Symmetry sectors of hard-core bosons on a square pyramid

The bonds ⟨ij⟩ are 1–2, 1–4, 1–5, 2–3, 2–5, 3–4, 3–5, 4–5. N bosons, at most one to a site, have H = Σ [V nᵢnⱼ + t(bᵢ†bⱼ + bⱼ†bᵢ)]. Enclose the lowest eigenvalue E₀, and find its symmetry, for
  (a) N = 3; t = 1; V = −4
  (b) N = 3; t = 3; V = 4
  (c) N = 3; t = 2; V = 3
  (d) N = 3; t = 2 on 1–2, 1–4, 2–3, 3–4 and 1 elsewhere; V = −2 on 1–2, 1–4, 2–3, 3–4 and 4 elsewhere

Bounds are rounded outwards (lower ones down, upper ones up), and the distance from E₀ to the levels of any other sector is rounded down.

(a) Split the 10 states by their signs under the site swap (1 2)(3 4) and the site swap (1 3)(2 4). In a sector, the amplitudes of a few configurations fix the rest, and each row below gives Hψ at one of them.

Sector (+ +), on 11100, 11001, 10101, 10011: [[−6, 1, 1, 1], [2, −12, 2, 0], [2, 2, −8, 2], [2, 0, 2, −12]]. Its characteristic polynomial is x⁴ + 38x³ + 514x² + 2880x + 5472 = (x + 4)(x + 12)(x² + 22x + 114). The lowest root is −11 − √7 ≈ −13.6458.

Sector (+ −), on 11100, 11001: [[−8, 1], [2, −12]]. Its polynomial is x² + 20x + 94. The lowest root is −10 − √6 ≈ −12.4495.

Sector (− +), on 11100, 10101: [[−10, 1], [2, −8]]. Each diagonal entry, less the sizes of the rest of its row, gives the start of a Gershgorin disc: −11, −10. So no level is below −11.

Sector (− −), on 11100, 10011: [[−8, −1], [−2, −12]]. Its polynomial is that of (+ −).

So E₀ = −11 − √7 ≈ −13.6458, in sector (+ +). Every level of the other sectors is at least 1.19 higher.

(b) Split the 10 states by their signs under the site swap (1 2)(3 4) and the site swap (1 3)(2 4).

Sector (+ +), on 11100, 11001, 10101, 10011: [[14, 3, 3, 3], [6, 12, 6, 0], [6, 6, 8, 6], [6, 0, 6, 12]]. Its polynomial is x⁴ − 46x³ + 658x² − 3264x + 3168 = (x − 12)(x³ − 34x² + 250x − 264). At x = 1.2 − u, x³ − 34x² + 250x − 264 is −(u³ + 30.4u² + 172.72u + 11.232), which has no zero for u ≥ 0, and at x = 1.3 it has the other sign, 5.737. The factor x − 12 vanishes at 12. So the lowest root lies between 1.2 and 1.3.

Sector (+ −), on 11100, 11001: [[8, 3], [6, 12]]. Gershgorin's discs start at 5, 6. So no level is below 5.

Sector (− +), on 11100, 10101: [[2, 3], [6, 8]]. Its polynomial is x² − 10x − 2. The lowest root is 5 − 3√3 ≈ −0.1962.

Sector (− −), on 11100, 10011: [[8, −3], [−6, 12]]. Gershgorin's discs start at 5, 6. So no level is below 5.

So E₀ = 5 − 3√3 ≈ −0.1962, in sector (− +). Every level of the other sectors is at least 1.39 higher. A bound from the fully symmetric sector alone would have been false.

(c) Split the 10 states by their signs under the site swap (1 2)(3 4) and the site swap (1 3)(2 4).

Sector (+ +), on 11100, 11001, 10101, 10011: [[10, 2, 2, 2], [4, 9, 4, 0], [4, 4, 6, 4], [4, 0, 4, 9]]. Its polynomial is x⁴ − 34x³ + 373x² − 1512x + 1620 = (x − 9)(x³ − 25x² + 148x − 180). At x = 1.6 − u, x³ − 25x² + 148x − 180 is −(u³ + 20.2u² + 75.68u + 3.104), and at x = 1.7 it is 4.263. The factor x − 9 vanishes at 9. So the lowest root lies between 1.6 and 1.7.

Sector (+ −), on 11100, 11001: [[6, 2], [4, 9]]. Gershgorin's discs start at 4, 5. So no level is below 4.

Sector (− +), on 11100, 10101: [[2, 2], [4, 6]]. Its polynomial is x² − 8x + 4. The lowest root is 4 − 2√3 ≈ 0.5359.

Sector (− −), on 11100, 10011: [[6, −2], [−4, 9]]. Gershgorin's discs start at 4, 5. So no level is below 4.

So E₀ = 4 − 2√3 ≈ 0.5359, in sector (− +). Every level of the other sectors is at least 1.06 higher. A bound from the fully symmetric sector alone would have been false.

(d) Split the 10 states by their signs under the site swap (1 2)(3 4) and the site swap (1 3)(2 4).

Sector (+ +), on 11100, 11001, 10101, 10011: [[0, 1, 1, 1], [2, 6, 4, 0], [2, 4, 8, 4], [2, 0, 4, 6]]. Gershgorin's discs start at −3, 0, −2, 0. So no level is below −3.

Sector (+ −), on 11100, 11001: [[−4, 1], [2, 6]]. Gershgorin's discs start at −5, 4. So no level is below −5.

Sector (− +), on 11100, 10101: [[−8, 1], [2, 8]]. Its polynomial is x² − 66. The lowest root is −√66 ≈ −8.1240.

Sector (− −), on 11100, 10011: [[−4, −1], [−2, 6]]. Gershgorin's discs start at −5, 4. So no level is below −5.

So E₀ = −√66 ≈ −8.1240, in sector (− +). Every level of the other sectors is at least 3.12 higher. A bound from the fully symmetric sector alone would have been false.